A sum of squares for eight Majorana fermions with eight couplings

The γᵢ are Hermitian, with γᵢγⱼ + γⱼγᵢ = 2δᵢⱼ, and act on 16 states, of both fermion parities. A string is a Hermitian product such as iγ₁γ₂, and squares to 1. Enclose the lowest eigenvalue E₀ of
  (a) H = iγ₃γ₅ − γ₁γ₂γ₄γ₇ + γ₁γ₂γ₅γ₇ + γ₁γ₂γ₇γ₈ + γ₁γ₃γ₄γ₇ + γ₂γ₃γ₄γ₆ − γ₂γ₃γ₅γ₈ + γ₂γ₄γ₆γ₈
  (b) H = −4iγ₃γ₅ + 2γ₁γ₂γ₄γ₇ − 3γ₁γ₂γ₅γ₇ − 2γ₁γ₂γ₇γ₈ − 4γ₁γ₃γ₄γ₇ − 3γ₂γ₃γ₄γ₆ − 3γ₂γ₃γ₅γ₈ + 2γ₂γ₄γ₆γ₈

Bounds are rounded outwards (lower ones down, upper ones up). Unless stated otherwise, percentages come from the rounded numbers as printed.

(a) Giving each term its own lowest eigenvalue, E₀ ≥ −8. The aim is to write the energy as a constant plus squares A†A, whose means cannot be negative. Take
  A₁ = 3γ₁γ₂γ₇γ₈ − 3γ₄γ₅ + iγ₁γ₄γ₅γ₇ + 6γ₂γ₃γ₄γ₈ + 3γ₁γ₃γ₇γ₈ + γ₁γ₂γ₃γ₆γ₇γ₈
    A₁†A₁ = 65 + 36γ₁γ₃γ₄γ₇ − 6iγ₁γ₇ − 36γ₂γ₃γ₅γ₈ + 6γ₁γ₂γ₃γ₄γ₅γ₆γ₇γ₈ − 12iγ₁γ₂γ₃γ₅γ₇γ₈ − 2iγ₂γ₃γ₄γ₅γ₆γ₈ − 36γ₁γ₂γ₄γ₇ − 12γ₁γ₄γ₆γ₇
  A₂ = 1 + 3γ₁γ₂γ₅γ₇ − γ₅γ₈ − iγ₁γ₂γ₃γ₇ − γ₁γ₃γ₄γ₅γ₆γ₇ − γ₁γ₄γ₅γ₆γ₇γ₈
    A₂†A₂ = 14 + 6γ₁γ₂γ₅γ₇ + 6γ₁γ₂γ₇γ₈ + 6iγ₃γ₅ + 6γ₂γ₃γ₄γ₆ + 6γ₂γ₄γ₆γ₈ + 2iγ₁γ₂γ₃γ₅γ₇γ₈ + 2γ₁γ₄γ₆γ₇ − 2iγ₂γ₃γ₄γ₅γ₆γ₈
Let W = A₁†A₁ + 6A₂†A₂, and compare it with the energy term by term:
operator | coefficient in W | in 36H
iγ₃γ₅ | 6·6 = 36 | 36
γ₁γ₂γ₄γ₇ | −36 | −36
γ₁γ₂γ₅γ₇ | 6·6 = 36 | 36
γ₁γ₂γ₇γ₈ | 6·6 = 36 | 36
γ₁γ₃γ₄γ₇ | 36 | 36
γ₂γ₃γ₄γ₆ | 6·6 = 36 | 36
γ₂γ₃γ₅γ₈ | −36 | −36
γ₂γ₄γ₆γ₈ | 6·6 = 36 | 36
iγ₁γ₇ | −6 | 0
γ₁γ₂γ₃γ₄γ₅γ₆γ₇γ₈ | 6 | 0
iγ₁γ₂γ₃γ₅γ₇γ₈ | −12 + 6·2 = 0 | 0
iγ₂γ₃γ₄γ₅γ₆γ₈ | −2 + 6·(−2) = −14 | 0
γ₁γ₄γ₆γ₇ | −12 + 6·2 = 0 | 0
1 | 65 + 6·14 = 149 | 0
So 36H = W − 149 + 6iγ₁γ₇ − 6γ₁γ₂γ₃γ₄γ₅γ₆γ₇γ₈ + 14iγ₂γ₃γ₄γ₅γ₆γ₈. As ⟨W⟩ ≥ 0 and no string's mean exceeds 1 in size, E₀ ≥ (−149 − 6 − 6 − 14)/36 = −175/36 ≥ −4.8612.

For an upper bound, start from the state with iγ₃γ₅ = iγ₁γ₇ = −1, iγ₄γ₆ = iγ₂γ₈ = 1. With c = cos θ and s = sin θ, U = exp(iθG/2) has U†PU = cP + i·sPG if P anticommutes with G. Apply U in turn for
  G = iγ₄γ₈, c₁ = 15/17, s₁ = −8/17
  G = γ₁γ₂γ₃γ₇, c₂ = 12/13, s₂ = −5/13
  G = iγ₃γ₈, c₃ = 24/25, s₃ = −7/25
  G = iγ₁γ₂γ₄γ₅γ₇γ₈, c₄ = 24/25, s₄ = 7/25
Only products of the fixed strings have nonzero means in the starting state, so ⟨iγ₃γ₅⟩ = ⟨γ₂γ₄γ₆γ₈⟩ = −c₂c₃c₄ = −6912/8125, ⟨γ₁γ₂γ₄γ₇⟩ = −s₁c₂ = 96/221, ⟨γ₁γ₂γ₅γ₇⟩ = s₂ = −5/13, ⟨γ₁γ₂γ₇γ₈⟩ = −c₁c₂c₃ = −864/1105, ⟨γ₁γ₃γ₄γ₇⟩ = −s₁s₂c₃c₄ − c₁s₄ = −11433/27625, ⟨γ₂γ₃γ₄γ₆⟩ = c₂s₃ = −84/325, ⟨γ₂γ₃γ₅γ₈⟩ = c₁c₄ − s₁s₂c₃s₄ = 22056/27625. This gives ⟨H⟩ = −6912/8125 − 96/221 − 5/13 − 864/1105 − 11433/27625 − 84/325 − 22056/27625 − 6912/8125 ≤ −4.7730.

Hence −4.8612 ≤ E₀ ≤ −4.7730, a gap of 1.8% of the trial energy's depth below the spectrum's mean (at 0). Numerically (uncertified) E₀ ≈ −4.7947, so the lower bound has 75% of the slack. Of the unrounded lower bound's slack in the ground state, in shares rounded to add up, the squares in turn hold 25%, 75%, and the leftover terms 0%.

(b) Term by term, E₀ ≥ −23. Take
  A₁ = 4γ₁γ₂γ₇γ₈ + 3γ₄γ₅ − iγ₁γ₄γ₅γ₇ − 6γ₂γ₃γ₄γ₈ + 2γ₁γ₃γ₇γ₈
    A₁†A₁ = 66 − 48γ₁γ₃γ₄γ₇ − 6iγ₁γ₇ − 36γ₂γ₃γ₅γ₈ − 12iγ₁γ₂γ₃γ₅γ₇γ₈ + 24γ₁γ₂γ₄γ₇
  A₂ = 8γ₁γ₃γ₄γ₇ + 4iγ₁γ₄γ₅γ₇ + 3γ₂γ₃γ₄γ₅ + 3γ₁γ₂γ₆γ₇ − 2γ₂γ₃γ₄γ₈ − 2γ₁γ₂γ₃γ₆γ₇γ₈
    A₂†A₂ = 106 − 64iγ₃γ₅ − 48γ₁γ₂γ₅γ₇ − 48γ₂γ₃γ₄γ₆ − 32γ₁γ₂γ₇γ₈ + 32γ₂γ₄γ₆γ₈ + 16iγ₁γ₂γ₃γ₅γ₇γ₈ + 16iγ₂γ₃γ₄γ₅γ₆γ₈ − 8γ₁γ₄γ₆γ₇
Let W = 4A₁†A₁ + 3A₂†A₂:
operator | in W | in 48H
iγ₃γ₅ | 3·(−64) = −192 | −192
γ₁γ₂γ₄γ₇ | 4·24 = 96 | 96
γ₁γ₂γ₅γ₇ | 3·(−48) = −144 | −144
γ₁γ₂γ₇γ₈ | 3·(−32) = −96 | −96
γ₁γ₃γ₄γ₇ | 4·(−48) = −192 | −192
γ₂γ₃γ₄γ₆ | 3·(−48) = −144 | −144
γ₂γ₃γ₅γ₈ | 4·(−36) = −144 | −144
γ₂γ₄γ₆γ₈ | 3·32 = 96 | 96
iγ₁γ₇ | 4·(−6) = −24 | 0
iγ₁γ₂γ₃γ₅γ₇γ₈ | 4·(−12) + 3·16 = 0 | 0
iγ₂γ₃γ₄γ₅γ₆γ₈ | 3·16 = 48 | 0
γ₁γ₄γ₆γ₇ | 3·(−8) = −24 | 0
1 | 4·66 + 3·106 = 582 | 0
So 48H = W − 582 + 24iγ₁γ₇ − 48iγ₂γ₃γ₄γ₅γ₆γ₈ + 24γ₁γ₄γ₆γ₇. Thus E₀ ≥ (−582 − 24 − 48 − 24)/48 = −113/8 = −14.125.

For an upper bound, start from the state with iγ₃γ₅ = 1, iγ₄γ₆ = iγ₁γ₇ = iγ₂γ₈ = −1. Apply U in turn for
  G = γ₁γ₄γ₅γ₇, c₁ = 12/13, s₁ = −5/13
  G = iγ₁γ₃γ₄γ₅γ₇γ₈, c₂ = 4/5, s₂ = −3/5
  G = iγ₃γ₈, c₃ = 24/25, s₃ = 7/25
  G = γ₁γ₂γ₃γ₇, c₄ = 24/25, s₄ = −7/25
Then ⟨iγ₃γ₅⟩ = c₁c₃c₄ + s₁s₂s₄ = 6387/8125, ⟨γ₁γ₂γ₄γ₇⟩ = c₁s₂c₄ + s₁c₃s₄ = −696/1625, ⟨γ₁γ₂γ₅γ₇⟩ = s₁s₂c₄ − c₁c₃s₄ = 3816/8125, ⟨γ₁γ₂γ₇γ₈⟩ = c₂c₃c₄ = 2304/3125, ⟨γ₁γ₃γ₄γ₇⟩ = −s₁c₃c₄ + c₁s₂s₄ = 828/1625, ⟨γ₂γ₃γ₄γ₆⟩ = c₁s₃ = 84/325, ⟨γ₂γ₃γ₅γ₈⟩ = c₁c₂ = 48/65, ⟨γ₂γ₄γ₆γ₈⟩ = −c₁c₃c₄ − s₁s₂s₄ = −6387/8125. This gives ⟨H⟩ = −4·(6387/8125) + 2·(−696/1625) − 3·(3816/8125) − 2·(2304/3125) − 4·(828/1625) − 3·(84/325) − 3·(48/65) + 2·(−6387/8125) ≤ −13.4856.

Hence −14.125 ≤ E₀ ≤ −13.4856, a gap of 4.7% of the trial energy's depth below the spectrum's mean (at 0). Numerically E₀ ≈ −13.6520, so the lower bound has 74% of the slack. The squares hold 30%, 44%, and the leftover terms 26%.